Temple and Lehmann bounds for a Cornell potential with a Gaussian contact term for strangeonium in the p wave

In the continuum in three dimensions, H = −2∇² + V(r), in GeV and GeV⁻¹, for two quarks of mass 0.5, with V(r) = −0.5/r + 0.18r + 0.2e^(−r²). Bound the lowest level E with ℓ = 1, using N-term polynomials in r times r² e^(−0.5r) or in r² times r² e^(−0.05r²) as reduced radial functions. Errors are relative to the kinetic energy.

Bounds are rounded outwards (lower ones down, upper ones up), and Temple's parameter ρ is rounded down. Errors and the gap come from the printed numbers.

Temple's bound, E ≥ ⟨H⟩ − σ²/(ρ − ⟨H⟩) with σ² = ⟨H²⟩ − ⟨H⟩², follows from (H − E)(H − ρ) ≥ 0. It needs a ρ above ⟨H⟩ and no higher than the rest of this sector's spectrum. Interval arithmetic shows V + 4/r² ≥ 3.0111 + 0.0249899752/sinh²(0.094r) − 2.71282872 sech²(0.094r). That Pöschl–Teller potential, a constant plus 2[α²s(s − 1)/sinh²(αr) − α²b(b + 1) sech²(αr)] with α = 0.094, s = 1.79 and b = 11.9, adds 2[−α²(b − s − 2n)²] to that constant for n nodes. It therefore has its second level at 3.0111 + 2[−(0.094·8.11)²] ≈ 1.8488, so take ρ = 1.84. For reference, node counting gives 1.2330959 < E < 1.2330960, with a kinetic energy near 0.490. The tables give the N-term Ritz upper bound, that state's variance and Temple bound, and Lehmann's lower bound. Brackets give errors from the middle of the node count's interval.

For u = r² e^(−0.5r), Hu/u = 3.5/r − 0.5 + 0.18r + 0.2e^(−r²). ⟨1/r⟩ = 1/4 = 0.25, ⟨r⟩ = 5 and ⟨e^(−r²)⟩ ≈ 0.00687769, so ⟨H⟩ ≈ 1.276376. The square is 12.25/r² − 3.5/r + 1.51 − 0.18r + 0.0324r² + 1.4e^(−r²)/r − 0.2e^(−r²) + 0.072r e^(−r²) + 0.04e^(−2r²), so ⟨H²⟩ ≈ 1.020833 − 0.875000 + 1.510000 − 0.900000 + 0.972000 + 0.008608 − 0.001376 + 0.000638 + 0.000072 ≈ 1.735775 and σ² ≈ 0.10664. Temple subtracts 0.10664/0.56362 ≈ 0.1892.
With u normalized and ru added, the matrices of 1, H and H² are S ≈ [[1, 5], [5, 30]], H ≈ [[1.27638, 6.40177], [6.40177, 42.3026]] and G ≈ [[1.73578, 8.29492], [8.29492, 63.2118]]. From the unrounded entries, Ritz's equation is λ² − 3.31522λ + 2.60225 ≈ 0. Lehmann's bound, the best Temple bound in the span, is the root below ρ of det(G − ρH − λ(H − ρS)), here λ² − 5.98108λ + 5.66920 ≈ 0.
N | Ritz | its σ² | its Temple bound | Lehmann
1 | 1.277 (9.0%) | 0.1066 | 1.087 (30%) | 1.087 (30%)
2 | 1.2763 (8.8%) | 0.1113 | 1.078 (32%) | 1.181 (11%)
3 | 1.2420 (1.8%) | 0.0155 | 1.216 (3.5%) | 1.2274 (1.2%)
4 | 1.23425 (0.24%) | 0.00803 | 1.220 (2.7%) | 1.2286 (0.92%)
6 | 1.23342 (0.066%) | 0.00138 | 1.2311 (0.41%) | 1.23256 (0.11%)
8 | 1.233118 (0.0045%) | 0.000255 | 1.23269 (0.083%) | 1.23296 (0.028%)
At N = 8 (3.0 s), the Ritz state's innermost 1% of probability carries 74% of σ², and its outermost 1% carries 6%. The node count's ρ = 1.869 would take Lehmann's bound to 1.233053 (0.0088%).

For u = r² e^(−0.05r²), Hu/u = −0.5/r + 1 + 0.18r − 0.02r² + 0.2e^(−r²). ⟨1/r⟩ = 2√10/(15√π) ≈ 0.23788322, ⟨r⟩ = 8√10/(3√π) ≈ 4.7576643, ⟨r²⟩ = 25 and ⟨e^(−r²)⟩ = √11/1331 ≈ 0.0024918293, so ⟨H⟩ ≈ 1.23793633. The square is 0.25/r² − 1/r + 0.82 + 0.38r − 0.0076r² − 0.0072r³ + 0.0004r⁴ − 0.2e^(−r²)/r + 0.4e^(−r²) + 0.072r e^(−r²) − 0.008r²e^(−r²) + 0.04e^(−2r²), so ⟨H²⟩ ≈ 0.0166667 − 0.2378832 + 0.8200000 + 1.8079124 − 0.1900000 − 1.0276555 + 0.3500000 − 0.0003932 + 0.0009967 + 0.0002574 − 0.0000453 + 0.0000198 ≈ 1.5398758 and σ² ≈ 0.007389. Temple subtracts 0.007389/0.6021 ≈ 0.01227.
Adding r²u gives S ≈ [[1, 25], [25, 875]], H ≈ [[1.23794, 30.8137], [30.8137, 1243.79]] and G ≈ [[1.53988, 38.1178], [38.1178, 1859.73]]. From the unrounded entries, Ritz's equation is λ² − 3.145216λ + 2.361018 ≈ 0. Lehmann's is λ² − 3.536484λ + 2.832401 ≈ 0.
N | Ritz | its σ² | its Temple bound | Lehmann
1 | 1.23794 (0.99%) | 0.00739 | 1.2256 (1.5%) | 1.2256 (1.5%)
2 | 1.23783 (0.97%) | 0.00739 | 1.2255 (1.6%) | 1.2257 (1.5%)
3 | 1.23364 (0.11%) | 0.00177 | 1.2307 (0.49%) | 1.2312 (0.39%)
4 | 1.23345 (0.072%) | 0.00132 | 1.2312 (0.39%) | 1.2314 (0.35%)
6 | 1.233177 (0.017%) | 0.000497 | 1.23235 (0.15%) | 1.23240 (0.14%)
8 | 1.233126 (0.0061%) | 0.000258 | 1.23270 (0.081%) | 1.23271 (0.079%)
At N = 8 (0.2 s), the Ritz state's innermost 1% of probability carries 64% of σ², and its outermost 1% carries 6%.

With ρ = 1.84, the tables give at best 1.23296 ≤ E ≤ 1.233118, a gap of 0.032%.